Quantum bond vibrations in a C₁₅H₁₅ skeleton with one seven-membered ring

In a Su–Schrieffer–Heeger model without Coulomb terms, 15 π electrons in all, each of spin ½, move on 15 carbon atoms, bonded along 1–2–3–4–5–6–7–8–9–10–11–12–13–14–15, 5–11. The one-electron matrix h has −t on each of the 15 bonds, and each t is the coordinate of its own untruncated oscillator, with the potential (t − 1)²/κ and the quantum ω. In units of an unstrained bond's hopping, κ = 1 and ω = 0.1. Enclose the ground energy E, counted from the free oscillators' zero-point energy.

Bounds are rounded outwards (lower ones down, upper ones up), and both terms of a bond's energy are rounded so as to lower it. The tables' gaps come from the printed numbers.

At t = 1, det(x + h) = (x⁷ + x⁶ − 6x⁵ − 4x⁴ + 10x³ + 4x² − 4x − 1)(x⁸ − x⁷ − 8x⁶ + 6x⁵ + 20x⁴ − 10x³ − 16x² + 3x + 2). The occupied Hückel levels are −2.255, −1.722, −1.673, −1.344, −1.291, −0.733, −0.456, 0.229, the last singly, which before rounding give −18.721. A Lewis structure that doubles 2–3, 4–5, 6–7, 8–9, 10–11, 12–13, 14–15, at t = 2, gives E ≤ −7·3 = −21.

At any geometry the electrons' energy is at least −tr|X|, with X = h − μ, and tr|X| ≤ tr(A + XA⁻¹X)/2 for every matrix A > 0. That is quadratic in the t's, so H lies above a set of softened harmonic oscillators. For μ = 0 and a diagonal A, each atom adds −A/2. A bond gains −ct², with c the mean of 1/A on its two atoms, and its ground energy is −c/(1 − κc) + (ω/2)(√(1 − κc) − 1).
A = 2.4, as in McClelland's bound, gives E ≥ −15·1.2 − 15(0.7143 + 0.0119) = −28.893. Better, take A = 1.9 on the two atoms with one bond, 2.4 on the eleven atoms with two bonds and 2.8 on the two atoms with three bonds:
two bonds of type 1–2: c = 215/456, 1 − κc = 241/456, energy −0.8922 − 0.0137
eight bonds of type 2–2: c = 5/12, 1 − κc = 7/12, energy −0.7143 − 0.0119
four bonds of type 2–3: c = 65/168, 1 − κc = 103/168, energy −0.6311 − 0.0109
one bond of type 3–3: c = 5/14, 1 − κc = 9/14, energy −0.5556 − 0.01
So E ≥ −(2·1.9 + 11·2.4 + 2·2.8)/2 − 2·0.9059 − 8·0.7262 − 4·0.642 − 1·0.5656 = −28.655.

From above, relaxing the bonds to t = 1 + κp, with p the bond order, moves the levels to −3.52, −2.83, −2.74, −2.18, −2.13, −1.39, −0.98, 0.35, at an elastic cost of 6.302. From the unrounded levels, that determinant gives E ≤ −24.870, and mixing in states with one phonon and one electron–hole pair gives E ≤ −24.936 (40 ms). The tables give upper minus lower bound relative to the upper bound's gain over Hückel, here 6.215. The choice A = |X|, with μ at the Fermi level, makes the inequality exact at one geometry, but here μ lies on the half-filled level, so |X| is singular. The first two rows are worked above, and the last bound is a separate certificate with a full matrix A.
A | E ≥ | gap
a number | −28.893 | 64%
by number of bonds | −28.655 | 60%
optimized (0.1 s) | −25.518 | 9.4%

The optimized A leaves frequencies of 0.10, 0.21, 0.37, 0.38, 0.46, 0.47, 0.50, 0.51, 0.65, 0.69, 0.72, 0.73, 0.76, 0.77, 0.79 times ω. Against the determinant it loses 0.648, 47% of that in the potential's minimum and 53% in zero-point energy, while the phonon admixture gains 0.066. Uncertified:
bonds | relaxed t | mean t in the lower bound
1–2 | 1.89 | 1.90
2–3 | 1.43 | 1.39
3–4 | 1.75 | 1.81
4–5 | 1.54 | 1.44
5–6 | 1.52 | 1.58
5–11 | 1.41 | 1.46
6–7 | 1.75 | 1.63
7–8 | 1.47 | 1.61
8–9 | 1.78 | 1.61
9–10 | 1.48 | 1.63
10–11 | 1.73 | 1.58
11–12 | 1.38 | 1.45
12–13 | 1.86 | 1.81
13–14 | 1.36 | 1.39
14–15 | 1.93 | 1.90

one change | range of relaxed t | E ≥, optimized A | E ≤ | gap
ω = 0.03 | as above | −25.271 | −24.891 | 6.2%
ω = 0.3 | as above | −26.149 | −25.046 | 17%
ω = 0.5 | as above | −26.700 | −25.138 | 24%
ω = 1 | as above | −27.925 | −25.318 | 40%
κ = 0.1 | 1.04 to 1.08 | −19.449 | −19.337 | 18%
κ = 0.2 | 1.08 to 1.17 | −20.132 | −19.953 | 15%
κ = 0.3 | 1.11 to 1.26 | −20.807 | −20.570 | 13%
κ = 1.2 | 1.41 to 2.13 | −26.884 | −26.209 | 9.0%
κ = 1.5 | 1.46 to 2.43 | −28.954 | −28.135 | 8.7%